Two atoms in a one-dimensional trap with a point barrier

Atoms A and B of masses 1 and 4 move on a continuous line, each in a harmonic trap with ħ = ω = 1, at whose centre sits a fixed point barrier C. Pairs repel by gδ(x − x′), with g(AB) = 1, g(AC) = 10 and g(BC) = 2. E is the lowest level of even parity.

Bounds are rounded outwards (lower ones down, upper ones up). Gaps come from the printed numbers.

In mass-scaled coordinates this is a plane oscillator, where a pair of reduced mass μ makes a δ line of strength γ = g√μ: 1√(4/5) = 0.89443 for AB, 10√1 = 10.000 for AC and 2√4 = 4.0000 for BC. Each ordering fills a wedge of angle φ, with cos²φ = (4/5) × 1/1² = 4/5 (26.565°) for BAC, cos²φ = (4/5) × 4/4² = 1/5 (63.435°) for ABC and φ = 90° for ACB. Free levels are 1, 3, 3, 3, 5, 5, 5, 5, …, and hard cores on all three pairs give 1 + 180°/90.000° in ACB, so 1 ≤ E ≤ 3.

In the free state with (0, 0) quanta along and across AB, √π V = 0.89443 + 10.000 + 4.0000 ≈ 14.894, so first order estimates 1 + 14.894/√π = 9.403, beyond even the hard-core value.

Weinstein weakens each line by letting it act on only n Hermite modes. With G their free resolvent, each negative eigenvalue of 1/γ + G(ε) is a level lifted above ε. Take ε = 2.32 and the mode exp(−x²/2), which leaves 1.82 for the motion across. On one line G = Γ(−0.66)/2Γ(−0.16) = 0.2835. Between lines √π G = Σⱼ C(2j, j) 4⁻ʲ cos²ʲφ/(2j + 1 − ε):
AB and AC: −1/1.32 + (2/5)/0.68 + (6/25)/2.68 + (4/25)/4.68 + (14/125)/6.68 + …, so the whole series gives G = −0.0019
AB and BC: −1/1.32 + (1/10)/0.68 + (3/200)/2.68 + (1/400)/4.68 + (7/16000)/6.68 + …, so G = −0.3409
AC and BC: −1/1.32, so G = −0.4274.
On AB, AC and BC, 1/γ + G = [[1.1180 + 0.2835, −0.0019, −0.3409], [−0.0019, 0.1000 + 0.2835, −0.4274], [−0.3409, −0.4274, 0.2500 + 0.2835]], with eigenvalues −0.012, 0.792 and 1.54. Of one free level under 2.32, none can stay, so E ≥ 2.32. At 2.37, [[1.452, 0.041, −0.319], [0.041, 0.434, −0.412], [−0.319, −0.412, 0.584]] lifts zero of one, too few.

Rayleigh–Ritz with polynomials in each wedge's polar coordinates gives upper bounds. Gaps are relative to the shift from 1, about 1.75.
n | trial functions | lower | upper | gap | time
1 | 7 | 2.32 | 2.95 | 36% | 0.12 s
2 | 19 | 2.710 | 2.754 | 2.5% | 0.15 s
4 | 61 | 2.7424 | 2.7483 | 0.34% | 0.21 s
8 | 127 | 2.7468 | 2.7483 | 0.086% | 0.35 s
16 | 271 | 2.74784 | 2.74821 | 0.021% | 0.82 s
32 | 433 | 2.74810 | 2.74821 | 0.0063% | 2.7 s
So 2.74810 ≤ E ≤ 2.74821. Eight modes give 2.643 without AB (whose trial ⟨V⟩ is 0.039), 2.047 without AC (whose trial ⟨V⟩ is 0.073) and 1.981 without BC (whose trial ⟨V⟩ is 0.189).

The same methods enclose the other low levels of this symmetry.
level | free | bounds (lower at n = 8) | all cores hard
second | 3 | [3.22217, 3.22231] | 1 + 180°/63.435° ≈ 3.838 in ABC
third | 3 | [4.6640, 4.6681] | 3 + 180°/90.000° ≈ 5.000 in ACB
fourth | 3 | [4.70355, 4.70417] | 1 + 360°/90.000° ≈ 5.000 in ACB
fifth | 5 | [5.17717, 5.17741] | 3 + 180°/63.435° ≈ 5.838 in ABC
sixth | 5 | [5.348324, 5.348371] | 1 + 360°/63.435° ≈ 6.675 in ABC

Scaling all couplings:
g(AB), g(AC), g(BC) | lower at n = 16 | upper
0.1, 1, 0.2 | 1.621238 | 1.621308
0.5, 5, 1 | 2.46783 | 2.46825
2, 20, 4 | 2.88988 | 2.89013
10, 100, 20 | 2.97993 | 2.98009